The order of the low levels of BLiH⁷⁺ (line with spacings R and 2R, R = 0.8 bohr)

Two electrons move in the continuum around fixed nuclei: B, Li and H lie on a line in that order, with spacings R and 2R, where R = 0.8. In atomic units Ĥ = h₁ + h₂ + 1/r₁₂, with h = −∇²/2 − 5/r_B − 3/r_Li − 1/r_H. Energies omit the nuclear repulsion, 15/0.8 + 3/1.6 + 5/2.4 ≈ 22.708. The point group is C∞v, of whose rotations about the z axis only multiples of 45° are used to sort the states. Levels are numbered 1¹Σ⁺, 2¹Σ⁺, … in each sector. How much of their order can be proved?

Bounds are rounded outwards (lower ones down, upper ones up). Gaps come from the printed numbers.

The states of h below −1.99 are counted by the eigenvalues above 1 of its Birman–Schwinger kernel. Expanding that in 1950 Sturmians, with a bound on the rest, shows that eigenvalue number 30 is at most 0.981, so there are only 29: 9×σ + 6×π + 3×δ + φ. Gaussian orbitals |i⟩ approximate those, and 3×σ + 2×π more allow for correlation. Bounds on their residuals prove h ≥ Σ eᵢ|i⟩⟨i| − 1.99(1 − P), where P projects on all 36. These are the main ones used below, with their radius about the centre of charge, their mean inverse distance from each kind of centre (which shows where they sit) and their e:

orbital | √⟨r²⟩ | ⟨1/r_B⟩ | ⟨1/r_Li⟩ | ⟨1/r_H⟩ | e
1σ | 0.602 | 4.87 | 1.37 | 0.43 | −16.803
2σ | 0.563 | 1.61 | 3.25 | 0.59 | −10.538
1π | 0.931 | 1.41 | 1.18 | 0.46 | −6.646
3σ | 1.31 | 1.33 | 0.85 | 0.41 | −5.706
4σ | 1.3 | 1.00 | 1.10 | 0.94 | −4.929
5σ | 1.5 | 0.94 | 1.15 | 0.52 | −4.446
2π | 1.4 | 0.91 | 0.95 | 0.55 | −4.193
1δ | 1.5 | 0.77 | 0.75 | 0.42 | −3.670
3π | 2.0 | 0.71 | 0.66 | 0.38 | −3.376

Without repulsion a configuration has its bare energy, the sum of its e. A state with an electron outside P is only known to lie above −16.803 − 1.99 = −18.793, a ceiling on every bound from these orbitals. Bazley's projection restores part of the repulsion: by Cauchy–Schwarz, 1/r₁₂ is at least the operator that is (Q r₁₂ Q)⁻¹ on a set Q of configurations and 0 elsewhere, so that replacement lowers every level. Here Q holds all 1296 products, and the true Ĥ in the same space gives upper bounds (37 s). Each gap is relative to the level's distance below the one-electron ion at −16.801.

level | leading configuration (uncertified) | its bare energy | lower | upper | gap
1¹Σ⁺ | (1σ)² 98% | −16.803 − 16.803 = −33.606 | −31.004 | −30.732 | 2.0%
1³Σ⁺ | 1σ 2σ over 99% | −16.803 − 10.538 = −27.341 | −26.121 | −26.095 | 0.28%
2¹Σ⁺ | 1σ 2σ 97% | −16.803 − 10.538 = −27.341 | −25.802 | −25.683 | 1.3%
1³Π | 1σ 1π 98% | −16.803 − 6.646 = −23.449 | −22.266 | −22.233 | 0.61%
1¹Π | 1σ 1π 97% | −16.803 − 6.646 = −23.449 | −22.143 | −22.067 | 1.4%
2³Σ⁺ | 1σ 3σ 96% | −16.803 − 5.706 = −22.509 | −21.515 | −21.491 | 0.51%
3¹Σ⁺ | 1σ 3σ 89% | −16.803 − 5.706 = −22.509 | −21.413 | −21.351 | 1.4%
3³Σ⁺ | 1σ 4σ 90% | −16.803 − 4.929 = −21.732 | −20.988 | −20.965 | 0.55%
4¹Σ⁺ | 1σ 4σ 84% | −16.803 − 4.929 = −21.732 | −20.921 | −20.853 | 1.7%
4³Σ⁺ | 1σ 5σ 91% | −16.803 − 4.446 = −21.249 | −20.375 | −20.333 | 1.2%
5¹Σ⁺ | 1σ 5σ 87% | −16.803 − 4.446 = −21.249 | −20.351 | −20.288 | 1.8%
2³Π | 1σ 2π 96% | −16.803 − 4.193 = −20.996 | −20.193 | −20.160 | 0.98%
2¹Π | 1σ 2π 95% | −16.803 − 4.193 = −20.996 | −20.165 | −20.117 | 1.4%
1³Δ | 1σ 1δ 97% | −16.803 − 3.670 = −20.473 | −19.778 | −19.729 | 1.7%
1¹Δ | 1σ 1δ 97% | −16.803 − 3.670 = −20.473 | −19.777 | −19.723 | 1.8%
3³Π | 1σ 3π 96% | −16.803 − 3.376 = −20.179 | −19.548 | −19.525 | 0.84%
3¹Π | 1σ 3π 94% | −16.803 − 3.376 = −20.179 | −19.525 | −19.489 | 1.3%

The same calculation puts every other level at −19.480 or above, so exactly 5·1 + 4·2 + 4·3 + 4·6 = 49 states lie lower, counting each level's spin and spatial degeneracy. The proved order is 1¹Σ⁺ < 1³Σ⁺ < 2¹Σ⁺ < 1³Π < 1¹Π < 2³Σ⁺ < 3¹Σ⁺ < 3³Σ⁺ < 4¹Σ⁺ < {4³Σ⁺, 5¹Σ⁺} < {2³Π, 2¹Π} < {1³Δ, 1¹Δ} < {3³Π, 3¹Π}, with overlapping enclosures in braces.

Separate Temple–Lehmann bounds with correlated Gaussians narrow 1¹Σ⁺ to [−30.7465873, −30.7465547], 1³Σ⁺ to [−26.0972641, −26.0971891], 2¹Σ⁺ to [−25.69224, −25.69193] and 1³Π to [−22.237470, −22.236680].

Where one configuration makes up at least half of both a triplet and a singlet of the same symmetry, the best of these enclosures test Hund's rule. The means are those of the pure configuration in each spin:

configuration | levels | ⟨r₁₂⟩ | ⟨1/r₁₂⟩ | singlet − triplet | lower level
1σ 2σ | 1³Σ⁺, 2¹Σ⁺ | 0.900, 0.803 | 1.26, 1.68 | [0.4049491, 0.4053341] | triplet
1σ 1π | 1³Π, 1¹Π | 0.942, 0.874 | 1.26, 1.49 | [0.093680, 0.170470] | triplet
1σ 3σ | 2³Σ⁺, 3¹Σ⁺ | 1.12, 1.09 | 1.07, 1.28 | [0.078, 0.164] | triplet
1σ 4σ | 3³Σ⁺, 4¹Σ⁺ | 1.52, 1.50 | 0.840, 0.977 | [0.044, 0.135] | triplet
1σ 5σ | 4³Σ⁺, 5¹Σ⁺ | 1.39, 1.38 | 0.892, 0.946 | [−0.018, 0.087] | undecided
1σ 2π | 2³Π, 2¹Π | 1.40, 1.39 | 0.867, 0.921 | [−0.005, 0.076] | undecided
1σ 1δ | 1³Δ, 1¹Δ | 1.50, 1.50 | 0.772, 0.781 | [−0.048, 0.055] | undecided
1σ 3π | 3³Π, 3¹Π | 1.85, 1.84 | 0.674, 0.721 | [0.000, 0.059] | undecided